The vertical singlet–triplet gap of SeO₂, by partitioning

SeO₂ lies in the yz plane, with z pointing from Se along the bisector of its two equal bonds. It has Se–O = 1.61 Å and ∠OSeO = 115°. Ĥ is the Coulomb Hamiltonian of 14 electrons (36 more are frozen) in 10 orbitals: 10a₁² 6b₂² 11a₁² 4b₁² 7b₂² 12a₁² 2a₂² of Hartree–Fock (RHF) in cc-pVDZ, and the 3 virtual combinations closest to the STO-3G space. Its rounded integrals define a finite-basis problem, not the continuum one. Energies are in mEh, with totals counted from E(RHF) = −2549.409 Eh. The Fock levels are 10a₁ −858 (51% on Se), 6b₂ −630 (78% on O), 11a₁ −624 (62% on O), 4b₁ −589 (54% on O), 7b₂ −500 (100% on O), 12a₁ −467 (73% on O), 2a₂ −465 (100% on O), 5b₁ 29 (54% on Se), 13a₁ 332 (53% on Se) and 8b₂ 372 (62% on Se). Percentages are uncertified weights of orbitals on sets of like atoms and, below, of vectors in excitations i → a of the RHF determinant (only the largest are listed). The active orbitals are then relaxed to minimize the mean energy of the two states below (CASSCF), and keep their names.

Bound G = E(triplet) − E(singlet) between the lowest states of each spin in these orbitals (labels in C₂v), from growing sets of perturbatively selected configurations. Bounds are rounded outwards. Widths are taken from the printed bounds; other table entries, intermediate steps and diagnostics use unrounded values.

As an exception, the bounds on G come from the printed bounds on the two energies. The Ritz bound U is rounded up.

Each set starts from the heaviest configuration in its spin's lowest state, as found by an untimed diagonalization. The kept configurations give a Ritz bound U, with residual r. Replacing Ĥ's block among the others by anything smaller gives a lower bound, as a small Schur complement. Two choices are a flat floor q, and a scaled diagonal U + κ(D − U), with D each configuration's mean energy. The best q and κ are found from that whole block, and proved by Cholesky factorizations. For small r, the scaled bound is usually about U − e₂/κ, where e₂ = Σr²/(D − U) is the second-order correction.

The singlet (1294 ¹A₁ states) starts from RHF's occupations. Its largest second-order terms are 39.0 (7b₂ 2a₂ → 5b₁ 13a₁), 37.1 (2a₂² → 5b₁²) and 35.9 (12a₁ 2a₂ → 5b₁ 8b₂). With a residual norm of 447.34 and q = 107, the flat bound is 65.11 − √(41.89² + 447.34²) ≈ −384.2.
kept | ms | U | ‖r‖ | q | flat bound | e₂ | κ | scaled bound | state that limits κ
1 | 1700 | 23.3 | 447 | 107 | −384.2 | 243 | 0.16 | −358.5 | 41% 4b₁ → 5b₁
6 | 2200 | −40.0 | 358 | 113 | −402.1 | 127 | 0.31 | −298.3 | 30% 12a₁² → 5b₁²
24 | 2000 | −103.5 | 251 | 114 | −441.1 | 43.7 | 0.39 | −255.4 | 30% 7b₂² → 5b₁²
89 | 2000 | −133.2 | 135 | 157 | −480.6 | 9.60 | 0.44 | −162.3 | 42% 7b₂² → 5b₁²
239 | 1800 | −140.1 | 70.5 | 375 | −440.5 | 2.22 | 0.62 | −144.1 | 18% 11a₁ 7b₂ 12a₁ → 5b₁² 8b₂
582 | 3000 | −142.13 | 24.8 | 799 | −142.91 | 0.236 | 0.68 | −142.52 | 14% 11a₁² 12a₁² → 5b₁² 8b₂²
With 239 kept, the scaled bound is 1.7 under the uncertified −142.370, and the flat one 300.

The triplet (1742 ³B₂ states) starts from 2a₂ → 5b₁. Its largest second-order terms are 26.1 (4b₁ 12a₁ → 5b₁ 8b₂), 25.9 (4b₁ 7b₂ → 5b₁ 13a₁) and 21.1 (4b₁ 2a₂ → 5b₁²). With a residual norm of 372.25 and q = 105, the flat bound is 87.47 − √(17.53² + 372.25²) ≈ −285.2.
kept | ms | U | ‖r‖ | q | flat bound | e₂ | κ | scaled bound | state that limits κ
1 | 6100 | 70.0 | 372 | 105 | −285.2 | 159 | 0.14 | −239.8 | 76% 7b₂ 12a₁ → 5b₁²
8 | 4700 | 24.7 | 304 | 105 | −245.7 | 76.6 | 0.26 | −161.5 | 74% 7b₂ 12a₁ → 5b₁²
29 | 4400 | −6.2 | 218 | 105 | −328.7 | 34.1 | 0.33 | −115.1 | 72% 7b₂ 12a₁ → 5b₁²
107 | 3700 | −31.3 | 124 | 106 | −420.8 | 8.68 | 0.37 | −122.9 | 71% 7b₂ 12a₁ → 5b₁²
309 | 3700 | −37.7 | 56.2 | 114 | −476.3 | 1.56 | 0.39 | −85.6 | 74% 7b₂ 12a₁ → 5b₁²
784 | 6000 | −39.24 | 15.3 | 413 | −206.54 | 0.100 | 0.56 | −39.46 | 35% 6b₂ 11a₁ → 5b₁²
With 309 kept, the scaled bound is 46 under the uncertified −39.348, and the flat one 440. Ignoring the signs outside the kept 309, as Gershgorin's discs do, would cut κ from 0.39 to −0.98.

Factorizations show that no other symmetry of either spin in this space falls below its bound. Row by row, with the better lower bound, G lies in [−263.1, 428.5], [−121.5, 323.0], [−11.6, 249.2], [10.3, 131.0], [54.5, 106.4] and [102.67, 103.28]. The last is [2.793, 2.811] eV, with a width of 0.59% of the uncertified |G| = 103.0 mEh. In this space the singlet is lower, as row 4 is the first to show.

Varying ∠OSeO, with new orbitals and about 45% kept:
∠OSeO | singlet | energy | triplet | energy | G
90° | ¹A₁, 81% RHF's occupations | [−104.06, −103.57] | ³A₂, 86% 7b₂ → 5b₁ | [−40.19, −39.84] | [63.38, 64.22]
110° | ¹A₁, 83% RHF's occupations | [−140.92, −140.55] | ³B₂, 90% 2a₂ → 5b₁ | [−42.76, −42.55] | [97.79, 98.37]
115° | ¹A₁, 83% RHF's occupations | [−142.52, −142.13] | ³B₂, 90% 2a₂ → 5b₁ | [−39.46, −39.24] | [102.67, 103.28]
130° | ¹A₁, 83% RHF's occupations | [−133.86, −133.39] | ³B₁, 85% 12a₁ → 5b₁ | [−42.68, −42.31] | [90.71, 91.55]
150° | ¹A₁, 81% RHF's occupations | [−98.51, −98.04] | ³B₁, 84% 12a₁ → 5b₁ | [−29.20, −28.80] | [68.84, 69.71]
170° | ¹A₁, 76% RHF's occupations | [−54.21, −53.79] | ³B₁, 83% 12a₁ → 5b₁ | [−9.12, −8.80] | [44.67, 45.41]

So G is higher at 115° than at any other value shown.